Testing the textbook uncertainty estimate for a quartic potential on the line

A particle on the line has H = −d²/dx² + V with V = x⁴/4 + 4|x|³ + |x| (ħ²/2m = 1). E₀ is its lowest energy. The kinetic energy here is at least (1/4)/⟨x²⟩. Let C be the minimum over s > 0 of F = 1/(4s²) + V(s). Prove or refute the claim E₀ ≥ C.

Bounds, including those on C, are rounded outwards (lower ones down, upper ones up). Gaps and percentages come from the rounded numbers as printed.

The ground state has no node, so work among even states. By symmetry all formulas are written for x > 0.

Jensen's inequality would settle it if V were convex in x², but x is concave in it. Here F = s⁴/4 + 4s³ + s + 1/(4s²), and
  s²(F − 2) = s⁶/4 + 4s⁵ + s³ − 2s² + 1/4 = (s − 1/2)²(s⁴/4 + 17s³/4 + 67s²/16 + 33s/8 + 15/16) + (9/64)(s − 1/3)² ≥ 0
while F(1/2) = 1/64 + 1/2 + 1/2 + 1 = 129/64 < 2.016. So C is at most that, and at least 2.

For real W(x), integrating ‖ψ′ + Wψ‖² by parts gives H = A†A + U, with A = d/dx + W and U = V + W′ − W² (W(0) = 0 leaves no boundary term). As A†A ≥ 0, E₀ ≥ inf U, and a number lies under U if the difference can be written with no negative term. With W = bx² + ax, U = (1/4 − b²)x⁴ + (4 − 2ab)x³ − a²x² + (2b + 1)x + a, and inf U is largest near a = 2.08 and b = 0.235. For W = x²/5 + 21x/10,
  W′ = 2x/5 + 21/10 and W² = x⁴/25 + 21x³/25 + 441x²/100
  U = 21x⁴/100 + 79x³/25 − 441x²/100 + 7x/5 + 21/10
  U − 41/20 = x(x − 2/3)²(21x/100 + 86/25) + (1/12)(x − 58/75)² + 11/67500 ≥ 0
so E₀ ≥ 41/20 = 2.05. That exceeds C, so the claim is true here.

Upper bound. The mean energy of any trial state is at least E₀. The state ψ = e^(−a²x²/2) has ⟨xⁿ⁺²⟩/⟨xⁿ⟩ = (n + 1)/(2a²) and ⟨x⟩ = 1/(√π·a), and kinetic energy a²/2. So ⟨H⟩ = a²/2 + 3/(16a⁴) + 4/(√π·a³) + 1/(√π·a), which has a minimum near a = 1.54, and a = 25/16 gives E₀ ≤ 625/512 + 12288/390625 + 16384/(15625√π) + 16/(25√π) < 2.205.

So 2.050 ≤ E₀ ≤ 2.205, a gap of 7.1% of the zero-point energy. Numerically (uncertified) E₀ ≈ 2.1975. On the same scale the lower bound misses it by 6.7%, and the upper by 0.34%. C ≈ 2.0154 lies below the numerical E₀ by 8.3% of that scale.